The equation of state of the Hubbard model on a chain with triangles, four-rings and three sites per cell

Spin-½ electrons move on an infinite one-dimensional lattice with sites A, B and C in each cell. Each cell's bonds, with the far end's cell offset in brackets, are of four types:
  α: A–B
  β: A–C, B–C
  γ: A–B(1)
  δ: C–C(1)
Coordination numbers are 3 for A and B, and 4 for C.

  H = −Σ_bonds t T_ij + Σ_sites U d_i,

with T_ij = Σ_σ (c†_iσ c_jσ + h.c.), n_i = n_i↑ + n_i↓ and d_i = n_i↑ n_i↓. Here t = 1 and U = 16. Let e(n) be the ground-state energy per site at n electrons per site. What do bounds on it prove about the chemical potential, the charge gap at n = 4/3 and phase separation?

Bounds are rounded outwards (lower ones down, upper ones up), and the lines' intercepts down. Percentages come from the printed numbers.

Lower bounds come from Anderson's argument. In a symmetry-averaged state equivalent terms have equal means, so one cell of H − μ Σ n_i has the same mean as any cluster operator h with the same total coefficient for each type of term. That mean is at least the lowest level of h over all particle numbers, or the sum of these if several clusters share h. The equivalent sites are A ~ B. The coefficients are optimized on the sites A0 B0 C0 B1 (I) and A0 B0 C0 C1 (II), and then on C0 A1 B1 C1 A2 B2 C2 C3, there with T_ij and S_i·S_j allowed on further pairs (S_i the spin at i), in 7 s a point. Sites are named by position, so B1 is site B of cell 1. Upper bounds are from matrix-product states of bond dimension up to 56. The gap between the two is given relative to the energy that the upper bound gains over uncorrelated sites, filled at random so as to minimize just the on-site terms.

At n = 4/3, with sites numbered from 1 as listed, the coefficients on four sites, at μ = 16.13, round to
  h on I = −0.69 T_12 − 0.6 T_13 − 0.37 T_23 − T_14 + 16.34 d_1 + 2.05 d_2 + 10.06 d_4 + 0.85 d_3 − 15.98 n_1 − 2.33 n_2 − 9.92 n_4 − 1.15 n_3.
  h on II = −0.31 T_12 − 1.03(T_13 + T_23)/2 − T_34 + 3.55(d_1 + d_2)/2 + 9.21 d_3 + 5.94 d_4 − 4.03(n_1 + n_2)/2 − 9.08 n_3 − 5.9 n_4.
With 0, 1, 2, … electrons the lowest levels are about 0.00, −16.20, −26.28, −29.02, −30.46, −31.037, −31.036, −30.95, −29.46 on I; 0.00, −9.44, −15.59, −18.08, −19.94, −20.640, −20.646, −20.57, −19.32 on II. The proved minima give e ≥ [−31.0369 − 20.6458 + 16.13 × 4]/3 ≥ 4.279. A separate certificate, not shown, has less rounded coefficients, and its own minima over all particle numbers give 4.281.

The table's other lower bounds, including all those on 8 sites, come from separate certificates that are not shown. Unless stated otherwise, what follows uses the better lower bound in each row. Each certificate holds at every density, as a line of slope μ below e(n).
n | lower bound, 4 sites | lower bound, 8 sites | upper bound | uncorrelated sites | gap | the better bound's line
1/6 | −0.570 | −0.541 | −0.516 | 0 | 4.8% | −0.071 − 2.825n
1/3 | −1.006 | −0.907 | −0.852 | 0 | 6.5% | −0.436 − 1.414n
2/3 | −1.175 | −0.955 | −0.904 | 0 | 5.6% | −1.461 + 0.759n
1 | −0.376 | −0.242 | −0.223 | 0 | 8.5% | −8.165 + 7.923n
4/3 | 4.281 | 4.418 | 4.461 | 5.333 | 4.9% | −16.016 + 15.325n
5/3 | 9.861 | 9.941 | 9.984 | 10.667 | 6.3% | −19.531 + 17.683n
11/6 | 12.877 | 12.927 | 12.947 | 13.333 | 5.2% | −20.051 + 17.988n
Exactly, e(0) = 0 and e(2) = 16.

Since e is convex, its slopes on either side of n lie between those of any chords to a lower and a higher density. The best chords give:
  n = 1/6: μ ≥ (−0.541 − 0)/(1/6) ≥ −3.25 and μ ≤ (−0.852 + 0.541)/(1/6) ≤ −1.86
  n = 1/3: μ ≥ (−0.907 + 0.516)/(1/6) ≥ −2.35 and μ ≤ (−0.904 + 0.907)/(1/3) ≤ 0.01
  n = 2/3: μ ≥ (−0.955 + 0.852)/(1/3) ≥ −0.31 and μ ≤ (−0.223 + 0.955)/(1/3) ≤ 2.20
  n = 1: μ ≥ (−0.242 + 0.904)/(1/3) ≥ 1.98 and μ ≤ (4.461 + 0.242)/(1/3) ≤ 14.11
  n = 4/3: μ ≥ (4.418 + 0.223)/(1/3) ≥ 13.92 and μ ≤ (9.984 − 4.418)/(1/3) ≤ 16.70
  n = 5/3: μ ≥ (9.941 − 4.461)/(1/3) ≥ 16.44 and μ ≤ (12.947 − 9.941)/(1/6) ≤ 18.04
  n = 11/6: μ ≥ (12.927 − 9.984)/(1/6) ≥ 17.65 and μ ≤ (16 − 12.927)/(1/6) ≤ 18.44
The charge gap at n = 4/3, the jump of the slope, is at most 16.70 − 13.92 = 2.78. Chords cannot show that it is positive.

If two densities coexist, e is linear between them. That rules out these pairs, and any that enclose them:
  0 and 1/3: mixed with weights 1/2 and 1/2, they have energy at least −0.454, but e(1/6) ≤ −0.516;
  1/6 and 2/3: mixed with weights 2/3 and 1/3, they have energy at least −0.679, but e(1/3) ≤ −0.852;
  1/3 and 1: mixed with weights 1/2 and 1/2, they have energy at least −0.575, but e(2/3) ≤ −0.904;
  2/3 and 4/3: mixed with weights 1/2 and 1/2, they have energy at least 1.731, but e(1) ≤ −0.223;
  1 and 5/3: mixed with weights 1/2 and 1/2, they have energy at least 4.849, but e(4/3) ≤ 4.461;
  4/3 and 11/6: mixed with weights 1/3 and 2/3, they have energy at least 10.090, but e(5/3) ≤ 9.984;
  5/3 and 2: mixed with weights 1/2 and 1/2, they have energy at least 12.970, but e(11/6) ≤ 12.947.

At a given μ the density minimizes e − μn. A line a + sn and a trial value Φ of e − μn then require a + (s − μ)n ≤ Φ.
  At μ = 1.5 the state with n = 2/3 reaches −1.904, so n ≥ (−1.904 + 1.461)/(0.759 − 1.5) ≥ 0.59 and n ≤ (−1.904 + 8.165)/(7.923 − 1.5) ≤ 0.98.
  At μ = 5.5 the state with n = 1 reaches −5.723, so n ≥ (−5.723 + 1.461)/(0.759 − 5.5) ≥ 0.89 and n ≤ (−5.723 + 8.165)/(7.923 − 5.5) ≤ 1.01.
  At μ = 9.5 the state with n = 1 reaches −9.723, so n ≥ (−9.723 + 8.165)/(7.923 − 9.5) ≥ 0.98 and n ≤ (−9.723 + 16.016)/(15.325 − 9.5) ≤ 1.09.
  At μ = 14 the state with n = 1 reaches −14.223, so n ≥ (−14.223 + 8.165)/(7.923 − 14) ≥ 0.99 and n ≤ (−14.223 + 16.016)/(15.325 − 14) ≤ 1.36.